An off-centre donor in a parabolic wire

The confinement has ω_x = 0.1 and ω_y = 0.1. In effective atomic units and without spin, H = ½p² + 0.005(x − 2)² + 0.005y² − 1/r. Enclose E, the second level with even parity under y → −y and even parity under z → −z, in the 3D continuum.

Bounds, including intermediate ones, are rounded outwards (lower ones down, upper ones up). Gaps and percentages come from the printed numbers.

Expanded, H = H₀ − 1/r with H₀ = ½p² + 0.005ρ² − 0.02x + 0.02, where ρ² = x² + y². Its normal modes have Ω = 0.1 along x; Ω = 0.1 along y, and motion along z is free. So its spectrum in the sector starts at E₀ = 0.1.

Dropping the harmonic terms leaves the Coulomb level n = 2, so E ≥ −1/8. Giving 0.445p² to the attraction puts its level n = 2 at −0.125/0.89. Then H₀ − 0.445p² starts at 0.1·√0.11 ≥ 0.0331. Together, E ≥ −0.1074.

To prove E ≥ ε, show that H − ε has at most one negative eigenvalue. For a share t of the kinetic energy, write H − ε = [t(p² + λ²)/2 − 1/r] + W. The bracket is diagonal in the Sturmians, which are Coulomb functions with the common exponent λ and ⟨1/r⟩ = 1. Its entries are tλn − 1, with n = radial nodes + ℓ + 1, so only the first few are negative. If W ≥ 0, then W ≥ WP(PWP)⁻¹PW for any projector P (Aronszajn), and with P on a few Sturmians that leaves a finite matrix.

Now P takes all Sturmians with n ≤ N. The upper bound is Rayleigh–Ritz's in the same shells, with its own λ, and both are checked in interval arithmetic.
N | functions | λ | t | lower | upper | gap/binding | seconds, given λ
2 | 3 | 0.65 | 0.65 | −0.0795 | −0.057 | 0.13 | 0.02
3 | 7 | 0.8 | 0.46 | −0.0745 | −0.0660 | 0.050 | 0.02
5 | 22 | 0.6 | 0.7 | −0.07131 | −0.07063 | 0.0040 | 0.02
7 | 50 | 0.8 | 0.45 | −0.071019 | −0.070937 | 4.8e-4 | 0.03
10 | 125 | 1 | 0.308 | −0.0709675 | −0.07096577 | 1.0e-5 | 0.2
14 | 308 | 1 | 0.3 | −0.070966334 | −0.070966312 | 1.3e-7 | 0.3
The binding energy obeys 0.170966312 ≤ E₀ − E ≤ 0.170966334, and relative gaps use its lower end. The earlier lower bounds fall short of the best upper one by 32% (free atom) and 21% (shared kinetic energy).

Keeping only the lowest angular momenta, at N = 7 and the same λ, with t searched afresh:
max ℓ | its weight in ψ at N = 14 (uncertified) | lower | upper
0 | 0.4201 | −0.125 | −0.011
1 | 0.5356 | −0.0787 | −0.0635
2 | 0.0335 | −0.0722 | −0.0686
3 | 0.0094 | −0.07121 | −0.07056
4 | 9.9e-4 | −0.071065 | −0.07080

The best Ritz function's moments (uncertified) are ⟨1/r⟩ ≈ 0.315, ⟨x²⟩ ≈ 10.2, ⟨y²⟩ ≈ 3.91, ⟨z²⟩ ≈ 8.80 and ⟨x⟩ ≈ 2.48.

Other levels, bounded the same way:
sector | level | lower | upper | level − E ≥ | ≤
even in y, odd in z | 1 | −0.07339 | −0.07338 | −0.00243 | −0.00241
odd in y, even in z | 1 | −0.03737 | −0.03736 | 0.03359 | 0.03361
odd in y, odd in z | 1 | 0.07482 | 0.07483 | 0.14578 | 0.14580
even in y, even in z | 1 | −0.47115 | −0.47113 | −0.40019 | −0.40016

Varying a factor on the confining frequencies:
factor | E₀ | binding at least | at most
0.3 | 0.03 | 0.14779 | 0.14780
0.7 | 0.07 | 0.16398 | 0.16400
1 | 0.1 | 0.17096 | 0.17097
1.4 | 0.14 | 0.17643 | 0.17644